Spectral gap of a quantum graph with 14 vertices and 20 wires

The wires are AD, BC, BE, CD, DF, EH, GJ, IK of length 1; AF, CK, DG, EM, GI, IJ, JL of length 2; AB, FK, FL, HL, HN of length 4. The Hamiltonian is −d²/dx², with ψ continuous and outgoing slopes that add up to zero at each vertex, so λ₁ = 0. Bound the gap λ₂. Which wire's length matters most?

Bounds are rounded outwards (lower ones down, upper ones up). Percentages and ratios come from the printed bounds.

Cutting EM or HN disconnects the graph, so rearrangement compares it only with an interval of the same length 42 (Nicaise): λ₂ ≥ π²/1764 ≥ 0.00559.

From above, take ψ linear on each wire, with A = −2, B = 1, C = −1, D = −2, E = 4, F = −3, G = −3, H = 6, I = −3, J = −3, K = −3, L = −1, M = 5, N = 12.

wire | ℓ | ∫ψ′² | ∫ψ | ∫ψ²
AB | 4 | 9/4 | −2 | 4
AD | 1 | 0 | −2 | 4
AF | 2 | 1/2 | −5 | 38/3
BC | 1 | 4 | 0 | 1/3
BE | 1 | 9 | 5/2 | 7
CD | 1 | 1 | −3/2 | 7/3
CK | 2 | 2 | −4 | 26/3
DF | 1 | 1 | −5/2 | 19/3
DG | 2 | 1/2 | −5 | 38/3
EH | 1 | 4 | 5 | 76/3
EM | 2 | 1/2 | 9 | 122/3
FK | 4 | 0 | −12 | 36
FL | 4 | 1 | −8 | 52/3
GI | 2 | 0 | −6 | 18
GJ | 1 | 0 | −3 | 9
HL | 4 | 49/4 | 10 | 124/3
HN | 4 | 9 | 36 | 336
IJ | 2 | 0 | −6 | 18
IK | 1 | 0 | −3 | 9
JL | 2 | 2 | −4 | 26/3
all | 42 | 49 | −3/2 | 1852/3

With its mean removed, λ₂ ≤ 49/(1852/3 − (−3/2)²/42) = 8232/103703 ≤ 0.07939.

On all such functions, ∫ψ′² − 0.075∫ψ² has the diagonal (1.575, 2.1, 2.4, 3.375, 2.4, 1.725, 1.875, 1.275, 1.875, 1.875, 1.575, 0.75, 0.45, 0.15) and the off-diagonals −1.0125 for ℓ = 1, −0.525 for ℓ = 2 and −0.3 for ℓ = 4. Of its pivots 1.58, 2.04, 1.90, 2.06, 1.69, 0.545, 1.48, 0.575, 1.68, 0.671, −2.19, 1.14, 0.240, 0.011, one is negative, so these functions' gap exceeds 0.075. The rest of a general ψ vanishes at the vertices, adds its energy without a cross term, and costs at least π²/16. By Cauchy–Schwarz, 1/λ₂ ≤ 1/0.075 + 16/π², so λ₂ ≥ 0.06686. Dividing the wires into equal elements, the same two arguments give:

length | nodes | lower | upper | width/upper | time
1 | 36 | 0.07206 | 0.07260 | 0.74% | 2 ms
1/2 | 78 | 0.07213 | 0.07227 | 0.19% | 4 ms
1/4 | 162 | 0.072154 | 0.072188 | 0.047% | 20 ms
1/8 | 330 | 0.0721590 | 0.0721674 | 0.012% | 90 ms

On a wire of length ℓ, a solution of energy k² is fixed by its end values, which allows an exact count. The number of levels below k² is Σ⌊kℓ/π⌋ plus the number of negative Gaussian pivots of the vertex matrix with diagonal Σ cot kℓ and off-diagonals −1/sin kℓ.

Here every kℓ is below π, so only the pivots count.

k | pivots, A to N | count
0.26862 | 5.85, 7.59, 7.07, 7.67, 6.30, 1.99, 5.50, 2.10, 6.26, 2.49, −8.65, 4.19, 0.898, 6.8×10⁻⁵ | 1
0.26863 | 5.85, 7.59, 7.07, 7.67, 6.30, 1.99, 5.50, 2.10, 6.26, 2.49, −8.65, 4.19, 0.898, −2.7×10⁻⁵ | 2

The count alone gives 0.0721567 ≤ λ₂ ≤ 0.0721621, and its lower bound is 13 times the first one. The elements' best lower bound is sharper, so in all 0.0721590 ≤ λ₂ ≤ 0.0721621.

Shortening a wire cannot lower λ₂. Here each in turn loses a length of 1/2.

wire | trial ψ at its vertices | new λ₂ ≥ | new λ₂ ≤ | change of midpoint
HL | 6, −1 | 0.074800 | 0.074801 | +3.7%
HN | 6, 12 | 0.079980 | 0.079981 | +11%
AB | −2, 1 | 0.072699 | 0.072700 | +0.75%
BE | 1, 4 | 0.079032 | 0.079034 | +9.5%
BC | 1, −1 | 0.075899 | 0.075900 | +5.2%
CK | −1, −3 | 0.073023 | 0.073024 | +1.2%
EH | 4, 6 | 0.076484 | 0.076485 | +6.0%
FL | −3, −1 | 0.072571 | 0.072572 | +0.57%
JL | −3, −1 | 0.073132 | 0.073133 | +1.3%
AF | −2, −3 | 0.072540 | 0.072541 | +0.53%
CD | −1, −2 | 0.073261 | 0.073262 | +1.5%
DF | −2, −3 | 0.072608 | 0.072609 | +0.62%
DG | −2, −3 | 0.072637 | 0.072638 | +0.66%
EM | 4, 5 | 0.073074 | 0.073075 | +1.3%
AD | −2, −2 | 0.072440 | 0.072441 | +0.39%
FK | −3, −3 | 0.072723 | 0.072724 | +0.78%
GI | −3, −3 | 0.072698 | 0.072699 | +0.75%
GJ | −3, −3 | 0.072661 | 0.072662 | +0.69%
IJ | −3, −3 | 0.072694 | 0.072695 | +0.74%
IK | −3, −3 | 0.072696 | 0.072697 | +0.74%

Among these, the largest rise is 11%, for HN.